Torsional levels of thiazole-4-carbaldehyde

Let φ be the N–C–C–O dihedral angle of thiazole-4-carbaldehyde (SMILES O=Cc1cscn1). In cm⁻¹, on 2π-periodic functions,

H = −(d/dφ)F(d/dφ) + V, F = 1.92 − 0.08 cos φ + 0.1 cos 2φ,
V = 1808 + 558 cos φ − 1313 cos 2φ − 43 cos 3φ + 20 cos 4φ.

V was fitted to MP2/def2-TZVP energies along a relaxed scan (rms error 3 cm⁻¹), and F to the inverse reduced moment of inertia; the rounded numbers define H. Let E₀ < E₁ < … be the levels whose states are even in φ. Bound the ground level E₀ and the spacings above it, and find what they prove about the shape of thiazole-4-carbaldehyde. All claims are about this model, not about experiment.

Bounds, including derived ones, the tabulated min U and any figure marked "at least", are rounded outwards (lower ones down, upper ones up). Percentages come from the printed numbers.

Between 0° and 180°, V peaks at 83° (3183.1). The well at 0° has V = 1030.000 and V″ = 4761.00, so its harmonic quantum is √(2·1.94000·4761.00) = 135.914 and its harmonic ground level 1097.957. The well at 180° has V = 0.000 and V″ = 5103.00, so its harmonic quantum is √(2·2.10000·5103.00) = 146.399 and its harmonic ground level 73.200.

For any S(φ), Barta's inequality with exp S gives E₀ ≥ min U, where U = V − (FS′)′ − FS′². A cosine series S makes U a polynomial in cos φ, whose minimum is checked by Sturm's theorem.

S = −34.56 cos φ gives U ≈ 691.242 + 517.261 cos φ − 223.337 cos 2φ − 72.072 cos 3φ + 49.860 cos 4φ, with the minima 963 at 0° and 72.442 at 173°.

S = −40.82 cos φ − 1.555 cos 2φ gives a U with the minima 72.9815 at 70° and 72.6291 at 173°.

S = −40.674331 cos φ − 1.2096713 cos 2φ + 0.1359868 cos 3φ gives a U with the minima 72.684790 at 99°, 72.684708 at 168° and 72.684706 at 180°.

cosines in S | best min U found | distance to the upper bound 72.684827, relative to the zero-point energy 72.7 | time
1 | 72.44 | 0.34% | 80 ms
2 | 72.629 | 0.077% | 100 ms
3 | 72.68470 | 0.00017% | 200 ms

Excited levels need another argument. Keep cos mφ for m ≤ M. Within the omitted waves H ≥ 1.81m², and only the first 4 of them couple back, so a finite matrix bounds every level from below. That floor passes E₄ only from m ≈ √(1097/1.81) = 24.6. The upper ends are Ritz values, and the results after this table use M = 42. Rows that would repeat the one above are left out.

M | E₀ | E₄ | time
6 | [−322, 132] | [201, 2222] | 6 ms
12 | [−99, 75] | [463, 1412] | 10 ms
18 | [72.612, 72.698] | [702, 1098] | 10 ms
24 | [72.684809, 72.684836] | [938, 1098] | 20 ms
30 | [72.684826, 72.684827] | [1097.355899, 1097.355900] | 30 ms

In this table Barta's bound with 3 cosines is passed at M = 24. The lowest harmonic level, 73.200, is too high by at least 0.51.

With E₁ in [360.6521, 360.6522], the spacing E₁ − E₀ is 287.96 to 287.97. The same truncation works in the other sector, where the bounds are subtracted before rounding. Among sin mφ, the lowest level is 144.80 to 144.81 above E₀. E₀ is about 3110.4 below the lowest peak, at 83°.

Which levels belong to the well at 0°? A Ritz vector's residual, over the certified distance to the neighbouring levels, bounds the error in any probability (Davis–Kahan), here by 8×10⁻⁷. The weights from 0° to 83°, with its symmetric images, are:

level | energy | weight
E₀ | [72.684826, 72.684827] | ≤ 0.001
E₁ | [360.6521, 360.6522] | ≤ 0.001
E₂ | [641.8956, 641.8957] | ≤ 0.001
E₃ | [916.0418, 916.0419] | ≤ 0.001
E₄ | [1097.355899, 1097.355900] | ≥ 0.999

So E₄ is the first of these levels to lie mostly in that range, and it is below the well's rim, 3183.1. That conformer of thiazole-4-carbaldehyde is 1024.6 to 1024.7 cm⁻¹ above the ground level. Against the well at 180°, the minima alone would say 1030.00, and the harmonic levels 1024.76.

Gaps and ratios use the printed bounds unless stated. Intermediate decimals and uncertified values are each rounded from full precision, but the harmonic levels and the differences between wells use the printed ones.